A gap from dropping squares of the density: 5 electrons in 5 orbitals of the radical CC[SiH]C

The radical C₃H₉Si (SMILES CC[SiH]C, with its heavy atoms numbered from the left). Bond lengths in Å: C2–Si 1.91; Si–H10 1.47. We keep 5 electrons in 5 localized ROHF/cc-pVDZ orbitals of the doublet, and freeze the other 36. Filled in the mean field: 1 = σ(C2–Si), 2 = σ(Si–H10). Half filled: 3 = sp(Si). Empty: 4 = σ*(C2–Si), 5 = σ*(Si–H10).
H = Σ h_pq E_pq + ½ Σ (pq|rs) (E_pq E_rs − δ_qr E_ps), where E_pq = a†_p↑ a_q↑ + a†_p↓ a_q↓. It is defined by these rounded integrals, in millihartree, with h_pq = h_qp and (pq|rs) = (qp|rs) = (rs|pq). Any others are small, and are set to zero.
h11 = −2004, h22 = −1965, h33 = −1478, h44 = −1294, h55 = −1299, h12 = −87, h13 = −7, h14 = 53, h15 = −47, h23 = −9, h24 = 50, h25 = −39, h34 = 28, h35 = −39, h45 = 64
(11|11) = 598, (11|22) = 268, (11|33) = 300, (11|44) = 473, (11|55) = 300, (22|22) = 586, (22|33) = 305, (22|44) = 293, (22|55) = 489, (33|33) = 415, (33|44) = 309, (33|55) = 315, (44|44) = 428, (44|55) = 311, (55|55) = 458
(12|12) = 5, (13|13) = 20, (14|14) = 102, (15|15) = 16, (23|23) = 24, (24|24) = 18, (25|25) = 107, (34|34) = 26, (35|35) = 26, (45|45) = 23
(11|12) = 8, (11|13) = −32, (11|14) = 63, (11|15) = −13, (11|23) = 3, (11|24) = −35, (11|25) = 41, (11|34) = −45, (11|35) = −16, (11|45) = −28, (22|12) = 1, (22|13) = 4, (22|14) = −43, (22|15) = 38, (22|23) = −31, (22|24) = 5, (22|25) = −71, (22|34) = 21, (22|35) = 47, (22|45) = −14, (33|12) = 8, (33|13) = 31, (33|14) = −39, (33|15) = −2, (33|23) = 34, (33|24) = 5, (33|25) = 35, (33|34) = 1, (33|35) = 3, (33|45) = 15, (44|12) = 6, (44|13) = −19, (44|14) = 41, (44|15) = −7, (44|23) = 7, (44|24) = −18, (44|25) = 40, (44|34) = −22, (44|35) = −6, (44|45) = −15, (55|12) = 2, (55|13) = 6, (55|14) = −42, (55|15) = 25, (55|23) = −22, (55|25) = −53, (55|34) = 11, (55|35) = 27, (55|45) = −8
(12|13) = 1, (12|14) = −10, (12|15) = 5, (12|23) = 1, (12|24) = −6, (12|25) = 13, (12|35) = −2, (12|45) = −6, (13|14) = −25, (13|15) = −2, (13|23) = 8, (13|24) = 5, (13|25) = −1, (13|34) = −4, (13|35) = 1, (13|45) = 10, (14|15) = −13, (14|23) = −1, (14|24) = −4, (14|25) = −9, (14|34) = −17, (14|35) = 3, (14|45) = −9, (15|23) = −6, (15|24) = −5, (15|25) = −5, (15|34) = 8, (15|35) = 7, (15|45) = −12, (23|24) = 6, (23|25) = 26, (23|35) = 5, (23|45) = 9, (24|25) = −6, (24|34) = 8, (24|35) = 7, (24|45) = 15, (25|34) = 2, (25|35) = −20, (25|45) = 1, (34|35) = 8, (34|45) = 2

The aim is a proved window on the lowest doublet level, with a gap that comes from an operator below H whose levels can be written down. The exact low levels and their states were computed first, by diagonalization. No proof relies on them, but they were used to pose the problem, and help to choose where to start, which bounds to try or keep and when to stop. A ket such as |u2du0⟩ is the normalized, spin-adapted configuration with those occupations n1, n2, …, where u and d are single electrons that raise and lower the running spin by ½ (Condon–Shortley phases, creators in orbital order). Numbers are shown rounded, so 0.00 need not be exactly zero, and bounds are rounded outwards. Any number whose inputs aren't all shown comes from unrounded values, and a list of the lowest or largest may stop within a tie.

Setting up
E₁ ≤ E₂ ≤ … are the levels of H on the 75 doublet configurations of 5 electrons.
Measure energies from ⟨22u00|H|22u00⟩ = 2h11 + 2h22 + h33 + (11|11) + (22|22) + 4(11|22) + 2(11|33) + 2(22|33) − 2(12|12) − (13|13) − (23|23) = −2·2004 − 2·1965 − 1478 + 598 + 586 + 4·268 + 2·300 + 2·305 − 2·5 − 20 − 24 = −6004. The mean field of |22u00⟩, F_pq = h_pq + Σ_r n_r [(pq|rr) − ½(pr|rq)], has F11 = −585, F22 = −555, F33 = −104.5, F44 = 414, F55 = 458, F12 = −74, F13 = −16.5, F23 = −18 and F45 = 10, with the rest at most 1 in size.
The lowest diagonal energies:
  |22u00⟩ at 0
  ⟨2u200|H|2u200⟩ = F33 − F22 + ½(33|33) − (22|33) + ½(23|23) = −104.5 + 555 + ½·415 − 305 + ½·24 = 365 (σ(Si–H10) → sp(Si))
  ⟨u2200|H|u2200⟩ = F33 − F11 + ½(33|33) − (11|33) + ½(13|13) = −104.5 + 585 + ½·415 − 300 + ½·20 = 398 (σ(C2–Si) → sp(Si))
  ⟨220u0|H|220u0⟩ = F44 − F33 + ½(33|33) − (33|44) + ½(34|34) = 414 + 104.5 + ½·415 − 309 + ½·26 = 430 (sp(Si) → σ*(C2–Si))

A trial state for E₁
Let ψ be the normalized lowest state in a trial space of selected configurations, with the mean μ (an upper bound), the residual r = (H − μ)ψ and the variance σ² = |r|². Select |22u00⟩. Then μ = 0.0 and σ² = 25700. Adding a configuration f, with residual r and Δ = H_ff − μ, should lower μ by the second-order gain √(Δ²/4 + r²) − Δ/2 ≈ r²/Δ. Each addition cancels its share of σ², but brings new residuals.
Candidates to add:
  |2020u⟩: r = −26, Δ = 1102, gain 0.61, share 3%
  |20u02⟩ (σ(Si–H10)² → σ*(Si–H10)²): r = 107, Δ = 1328, gain 8.6, share 45%
  |022u0⟩: r = 25, Δ = 1157, gain 0.54, share 2%
  |02u20⟩ (σ(C2–Si)² → σ*(C2–Si)²): r = 102, Δ = 1336, gain 7.7, share 40.5%
Add |20u02⟩ and |02u20⟩, the best two of these for μ. Then μ = −16.2 and σ² = 4980. If the first level is E and the second is at least β > μ, then ⟨(H − E)(H − β)⟩ ≥ 0 gives Temple's bound E ≥ μ − σ²/(β − μ), whose last term is the loss.

Dropping every square
For any occupations ν, put ρ_pp = n_p − ν_p and, for p < q, ρ_pq = E_pq + E_qp. With a and b running over these pairs, H = c + Σ u_a ρ_a + W, where W = ½ Σ (a|b) ρ_a ρ_b and u_pq = h_pq + Σ_r [ν_r (pq|rr) − ½(pr|rq)]. Any part of W with a positive definite matrix is a sum of squares and can be dropped, as in Onsager's argument.
Take ν from |22u00⟩, so that u_pq = F_pq + ½ Σ_r (ν_r − 1)(pr|rq):
  u11 = −585 + ½(598 + 5 − 102 − 16) = −342.5
  u22 = −555 + ½(5 + 586 − 18 − 107) = −322
  u33 = −104.5 + ½(20 + 24 − 26 − 26) = −108.5
  u44 = 414 + ½(102 + 18 − 428 − 23) = 248.5
  u55 = 458 + ½(16 + 107 − 23 − 458) = 279
  u12 = −65, u13 = −27, u14 = 13, u15 = −7.5, u23 = −27, u24 = 6, u25 = −14.5, u34 = 1, u35 = −2, u45 = 12
There W has the mean ½ Σ (pq|pq)⟨ρ_pq²⟩ = ½·20 + 102 + 16 + ½·24 + 18 + 107 + ½·26 + ½·26 = 291, so c = −291. The rounded matrix (a|b) is positive definite, by an exact check, once 0.5 is added to each (pq|pq) with p < q. As ρ_pq² ≤ 4, this shows that W ≥ −½·0.5·4·10 = −10. That leaves the one-electron operator 1136.5 + Σ u_pq E_pq. Rotating the orbitals to diagonalize u turns its diagonal into −403.6, −266.6, −103.5, 244.9 and 283.4. The lowest fillings in this sector:
  22100, one doublet: 1136.5 − 2·403.62 − 2·266.6 − 103.53 = −307.5
  21200, one doublet: −307.5 + 266.6 − 103.5 = −144.4
  12200, one doublet: −307.5 + 403.6 − 103.5 = −7.4
So E₁ ≥ −308 and E₂ ≥ −145. With β = −145, which isn't above μ, there's no bound yet.

Keeping the Coulomb terms
For a diagonal bound, keep back C = ½κ Σ (pp|qq) ρ_pp ρ_qq − ½η Σ ρ_pp² from W, and borrow ½ε ρ_pq² for each p < q, with ε large enough that the rest is positive definite given Σ ρ_pp = 0. Since ρ_pq is at most m = 2 − |n_p + n_q − 2| in size, H is at least the diagonal B = c + Σ u_pp ρ_pp + C − Σ |u_pq| m − ½ε Σ m². Scan 21 pairs of κ and η. With β for level 2 of B, these rows have the best pair and some others:
  κ = 0 and η = 0: ε = 0.5, β = −242
  κ = 0.5 and η = 0: ε = 51, β = −649
  κ = 0.8 and η = 0: ε = 284.5, β = −5092
  κ = 1 and η = 5: ε = 5809.5, β = −115590
  κ = 1 and η = 10: ε = 2853, β = −56470
  κ = 1 and η = 20: ε = 1375, β = −26930
  κ = 1 and η = 40: ε = 636, β = −12190
With κ = 0 and η = 0, an exact check allows ε = 0.5, and B is lowest in this sector for these occupations:
  22100, one doublet: −291 + 0 + 0 − 139 − 5 = −435
  21200, one doublet: −291 + 213.5 + 0 − 159.5 − 5 = −242
  12200, one doublet: −291 + 234 + 0 − 159.5 − 5 = −221.5
So E₁ ≥ −435 and E₂ ≥ −242. With β = −242, which isn't above μ, there's no bound yet.

Giving the squares back to the lowest configurations
On |22u00⟩, |2u200⟩, |u2200⟩, |220u0⟩ and |2200u⟩, B is −435, −242, −221.5, −123 and −90.5, whereas H_ff is 0, 365, 398, 430 and 468. On the rest, B ≥ 57. Of five such sets of lowest configurations that were tried, this one best combines a wide gap with a small matrix.
Let i and j run over a model space, and on the span of the other configurations let H be at least a diagonal matrix with entries b_f > e. Completing the square in their amplitudes folds them into the effective Hamiltonian M_ij = H_ij − Σ_f H_if H_fj/(b_f − e) (Löwdin's partitioning). As H − e has no more negative eigenvalues than M − e, and M falls as e rises, level k is at least the lesser of e and M's k-th eigenvalue.
Fold into |22u00⟩, |2u200⟩, |u2200⟩, |220u0⟩ and |2200u⟩, with b_f = B_f and e = 35. This e is a round value near the best one, which was found numerically. The largest terms:
  |2udu0⟩: couplings 0, 19, 3.5, −45, 7.8; H_ff = 721, b_f − e = 22.5
  |2ud0u⟩: couplings 5.7, 50, −2.1, 11, −66; H_ff = 613.5, b_f − e = 38
  |2020u⟩: couplings −26, 103, −13, 0, 24; H_ff = 1102, b_f − e = 235.5
  |u2ud0⟩: couplings 3.7, −1.2, 24, 21, −3.7; H_ff = 695, b_f − e = 29
  |u2du0⟩: couplings −3.5, −0.71, −49, −60, 12; H_ff = 607, b_f − e = 29
  |022u0⟩: couplings 25, 10, −101, 20, 0; H_ff = 1157, b_f − e = 245
Then:
  M11 = 0 − 107²/605 − 102²/585 − 26²/235.5 − … = −49
  M22 = 365 − 50²/38 − 103²/235.5 − 19²/22.5 − … = 177
  M33 = 398 − 49²/29 − 101²/245 − 24²/29 − … = 207
  M44 = 430 − 60²/29 − 45²/22.5 − 77²/395.5 − … = 151
  M34 = 4 − 49·60/29 − 24·21/29 + 101·20/245 + … = −92
M's lower triangle:
  |22u00⟩: −49
  |2u200⟩: 0.3, 177
  |u2200⟩: 0.01, 82, 207
  |220u0⟩: −15, 11, −92, 151
  |2200u⟩: 15, 69, 15, 65, 260
Its eigenvalues are −52, 51, 119, 299 and 329. So E₂ ≥ 35. With β = 35, E₁ ≥ −16.2 − 4980/51.2 = −114.
Keeping squares within bonds was also tried, and gives β = −188 (computed), so it isn't used.

Improving the trial state for E₁
The largest |r| are 29 on |2020u⟩, 28 on |022u0⟩ and 22 on |2u002⟩. Totals above each cut:
  above 20: three configurations, gain 1.9, share 42%
  above 10: 13 configurations, gain 3.4, share 86%
  above 5: 25 configurations, gain 3.9, share 98%
Add all above 10, which takes the trial space from three to 16 configurations. Then μ = −19.6 and σ² = 837. So E₁ ≥ −19.56 − 837/54.56 = −35.0. From here, aim for a window of at most 2 on E₁.
The largest |r| are 9.8 on |2u020⟩, 9.0 on |2u0du⟩ and 8.8 on |u2002⟩. This step's goal is to bring the window on E₁ below 1.8. Of the cuts on |r| that were tried (5, 3 and 2), take the highest that meets the goal. Add all above 3, and then any whose new residuals are above it, which takes the trial space from 16 to 39 configurations. Then μ = −20.30 and σ² = 88.7. So E₁ ≥ −20.2997 − 88.7/55.3 = −21.91.

Result
So E₁ lies in [−21.91, −20.29], a window of 1.62. Diagonalization gives E₁ = −20.381 and E₂ = 268 (computed).
Temple's loss with each β, for the states with σ² = 4980 and 88.7:
  no squares kept, β = −145: no bound
  Coulomb terms, β = −242: no bound
  folding, β = 35: 97 and 1.6
  the exact E₂, β = 268: 18 and 0.31

A second case: one C–H σ bond and one unpaired electron of the radical CC[SiH]C with its C4–H13 bond stretched to 1.60 Å

The radical C₃H₉Si (SMILES CC[SiH]C, with its heavy atoms numbered from the left), with its C4–H13 bond stretched from 1.09 to 1.60 Å. We keep 3 electrons in 3 localized ROHF/6-31G* orbitals of the doublet, and freeze the other 38. Filled in the mean field: 1 = σ(C4–H13). Half filled: 2 = sp(Si). Empty: 3 = σ*(C4–H13).
Now H has these integrals:
h11 = −1167, h22 = −695, h33 = −772, h12 = −10, h13 = −19, h23 = 51
(11|11) = 510, (11|22) = 198, (11|33) = 508, (22|22) = 402, (22|33) = 203, (33|33) = 549
(12|12) = 14, (13|13) = 152, (23|23) = 12
(11|12) = 41, (11|13) = −8, (11|23) = −37, (22|12) = −31, (22|13) = 22, (22|23) = 28, (33|12) = 39, (33|13) = 12, (33|23) = −35
(12|13) = −22, (12|23) = −11, (13|23) = 24

The aim is a proved window on the lowest doublet level, with a gap that comes from an operator below H whose levels can be written down. Again the exact levels and states were used to pose the problem, and help to choose where to start, which bounds to try or keep and when to stop.

Setting up
E₁ ≤ E₂ ≤ … are the levels of H on the 8 doublet configurations of 3 electrons.
Measure energies from ⟨2u0|H|2u0⟩ = 2h11 + h22 + (11|11) + 2(11|22) − (12|12) = −2·1167 − 695 + 510 + 2·198 − 14 = −2137. The mean field of |2u0⟩ has F11 = −466, F22 = −112, F33 = 289, F12 = 15.5 and F23 = 13, with the rest at most 0.5 in size.
The lowest diagonal energies:
  |2u0⟩ at 0
  ⟨udu|H|udu⟩ = F33 − F11 − (11|33) + 1.5(12|12) + ½(13|13) = 289 + 466 − 508 + 1.5·14 + ½·152 = 344 (σ → σ*)
  ⟨u20|H|u20⟩ = F22 − F11 + ½(22|22) − (11|22) + ½(12|12) = −112 + 466 + ½·402 − 198 + ½·14 = 364 (σ → sp(Si))
  ⟨20u|H|20u⟩ = F33 − F22 + ½(22|22) − (22|33) + ½(23|23) = 289 + 112 + ½·402 − 203 + ½·12 = 405 (sp(Si) → σ*)

A trial state for E₁
Select |2u0⟩. Then μ = 0.0 and σ² = 24300.
Candidates to add:
  |0u2⟩ (σ² → σ*²): r = 152, Δ = 841, gain 27, share 95%
Add it. Then μ = −26.6 and σ² = 2130.

Dropping every square
Take ν from |2u0⟩, so that u_pq = F_pq + ½ Σ_r (ν_r − 1)(pr|rq):
  u11 = −466 + ½(510 − 152) = −287
  u22 = −112 + ½(14 − 12) = −111
  u33 = 289 + ½(152 − 549) = 90.5
  u12 = 24, u13 = −9.5, u23 = 19.5
There W has the mean ½ Σ (pq|pq)⟨ρ_pq²⟩ = ½·14 + 152 + ½·12 = 165, so c = −165. The matrix (a|b) is positive definite, by an exact check, so W ≥ 0. That leaves the one-electron operator 520 + Σ u_pq E_pq. Rotating the orbitals to diagonalize u turns its diagonal into −290.6, −109.4 and 92.5. The lowest fillings in this sector:
  210, one doublet: 520 − 2·290.6 − 109.4 = −170.6
  120, one doublet: −170.6 + 290.6 − 109.4 = 10.6
  201, one doublet: −170.6 + 109.4 + 92.5 = 31.3
So E₁ ≥ −171 and E₂ ≥ 10. With β = 10, E₁ ≥ −26.6 − 2130/36.6 = −85.

Keeping squares within bonds
To keep more, split the orbitals into pieces, and keep back from W some squares within single pieces. Borrow ½ε ρ_pq² for each pair across pieces, with ε the least whole number that makes the rest positive definite given Σ ρ_pp = 0. For such a pair u ρ_pq − ½ε ρ_pq² ≥ −(|u| + ε) m, where m can be n_p + n_q, 2 or 4 − n_p − n_q, and we take these for ν_p + ν_q below, at and above 2. What remains is a sum of independent pieces, whose levels add.
The pieces are (1,3) and orbital 2. With nothing kept, ε = 0 and level 2 is β = −52, with one electron in (1,3) and two electrons in orbital 2. Each round scans a grid of multiples for each square, and a grid of changes to all of them at once. Each row is the best of one scan.
Changing these multiples of squares, with any others as they were (a negative one is borrowed):
  40(ρ13 + 0.1(ρ33 − ρ11))²: ε = 6, β = −30
  150(ρ11 + ρ33)²: ε = 23, β = 29
  40(ρ13 + 0.1(ρ33 − ρ11))² and 50(ρ11 + ρ33)²: ε = 10, β = 8
Keep 150(ρ11 + ρ33)². Level 2 then has one electron in (1,3) and two electrons in orbital 2.
Changing these multiples of squares:
  10(ρ13 + 0.1(ρ33 − ρ11))²: ε = 23, β = 34
  100(ρ11 + ρ33)²: ε = 10, β = 18
  25(ρ13 + 0.1(ρ33 − ρ11))² and 125(ρ11 + ρ33)²: ε = 17, β = 47
Keep 25(ρ13 + 0.1(ρ33 − ρ11))² and 125(ρ11 + ρ33)². Level 2 then has one electron in (1,3) and two electrons in orbital 2. Another round finds nothing worth keeping.
Keeping 25(ρ13 + 0.1(ρ33 − ρ11))² + 125(ρ11 + ρ33)², an exact check allows ε = 17. The pairs across pieces take c to −242.5 and the u_pp to −246, −106.5 and 54. Each piece's levels, for 0, 1, 2, … electrons:
  (1,3): 993; 396, 698; singlets 46, 401, 658 and triplet 301; 204, 506; 609
  orbital 2: 106.5; 0; −106.5
The lowest sums that can be a doublet:
  nothing excited: −242.5 + 45.75 + 0 = −196.75
  one electron in (1,3) and two electrons in orbital 2: −242.5 + 396.25 − 106.5 = 47.25
  the triplet of (1,3): −242.5 + 301 + 0 = 58.5
So E₁ ≥ −197 and E₂ ≥ 47. With β = 47, E₁ ≥ −26.63 − 2134/73.6 = −55.7.

Keeping the Coulomb terms
Scan 21 pairs of κ and η. With β for level 2 of B, these rows have the best pair and some others:
  κ = 0 and η = 0: ε = 0, β = −61.5
  κ = 0.5 and η = 0: ε = 15.5, β = 21
  κ = 0.5 and η = 5: ε = 14.5, β = 19
  κ = 0.5 and η = 10: ε = 13.5, β = 17
  κ = 0.5 and η = 20: ε = 12, β = 11.5
  κ = 0.5 and η = 40: ε = 9, β = 0.5
  κ = 0.8 and η = 0: ε = 67.5, β = −281
With κ = 0.5 and η = 0, an exact check allows ε = 15.5, and B is lowest in this sector for these occupations:
  210, one doublet: −165 + 0 + 0 − 62.5 − 46.5 = −274
  120, one doublet: −165 + 176 + 129 − 72.5 − 46.5 = 21
  111, two doublets: −165 + 377.5 + 10.75 − 106 − 93 = 24.25
So E₁ ≥ −274 and E₂ ≥ 21. With β = 21, E₁ ≥ −26.6 − 2130/47.6 = −72.

Giving the squares back to the lowest configurations
On |2u0⟩, |u20⟩, |uud⟩, |udu⟩ and |20u⟩, B is −274, 21, 24, 24 and 49, whereas H_ff is 0, 364, 480, 344 and 405. On the rest, B ≥ 408. Of four such sets of lowest configurations that were tried, this one best combines a wide gap with a small matrix.
Fold into |2u0⟩, |u20⟩, |uud⟩, |udu⟩ and |20u⟩, with b_f = B_f and e = 190. This e is a round value near the best one, which was found numerically. The largest terms:
  |u02⟩: couplings −24, 12, 1.2, 30, 15; H_ff = 839, b_f − e = 270
  |02u⟩: couplings 22, 36, 29, −20, 14; H_ff = 771, b_f − e = 218
  |0u2⟩: couplings 152, −24, −32, −2.8, 22; H_ff = 841, b_f − e = 334
Then:
  M11 = 0 − 152²/334 − 22²/218 − 24²/270 = −74
  M22 = 364 − 36²/218 − 24²/334 − 12²/270 = 356
  M33 = 480 − 29²/218 − 32²/334 − 1.2²/270 = 473
  M44 = 344 − 30²/270 − 20²/218 − 2.8²/334 = 339
  M13 = 6 + 152·32/334 − 22·29/218 + 24·1.2/270 = 18
M's lower triangle:
  |2u0⟩: −74
  |u20⟩: 8, 355.8
  |uud⟩: 18, 44.25, 473
  |udu⟩: −6, −59.1, 123.5, 338.76
  |20u⟩: −11, 9.6, −29.25, 81.8, 401.8
Its eigenvalues are −75, 193.5, 378, 450 and 549. So E₂ ≥ 190. With β = 190, E₁ ≥ −26.6 − 2130/217 = −36.5.

Improving the trial state for E₁
Candidates to add:
  |uud⟩: r = 0.985·6.1 + 0.173·32 = 11.5, Δ = 507, gain 0.26, share 6%
  |udu⟩: r = −0.985·12.02 + 0.173·2.83 = −11.35, Δ = 371, gain 0.35, share 6%
  |u02⟩ (σ sp(Si) → σ*²): r = −0.985·24 − 0.1726·44 = −31.2, Δ = 866, gain 1.1, share 46%
  |02u⟩ (σ² → sp(Si) σ*): r = 0.985·22 + 0.173·44 = 29.3, Δ = 798, gain 1.1, share 40%
Add |u02⟩ and |02u⟩, the best two of these for the window. Then μ = −28.86 and σ² = 235. So E₁ ≥ −28.86 − 235/219 = −29.94.

Result
So E₁ lies in [−29.94, −28.86], a window of 1.08. Diagonalization gives E₁ = −29.506 and E₂ = 195 (computed).
Temple's loss with each β, for the states with σ² = 2130 and 235.4:
  no squares kept, β = 10: 58 and 6.1
  squares within bonds, β = 47: 29 and 3.1
  Coulomb terms, β = 21: 45 and 4.7
  folding, β = 190: 9.8 and 1.1
  the exact E₂, β = 195: 9.6 and 1.05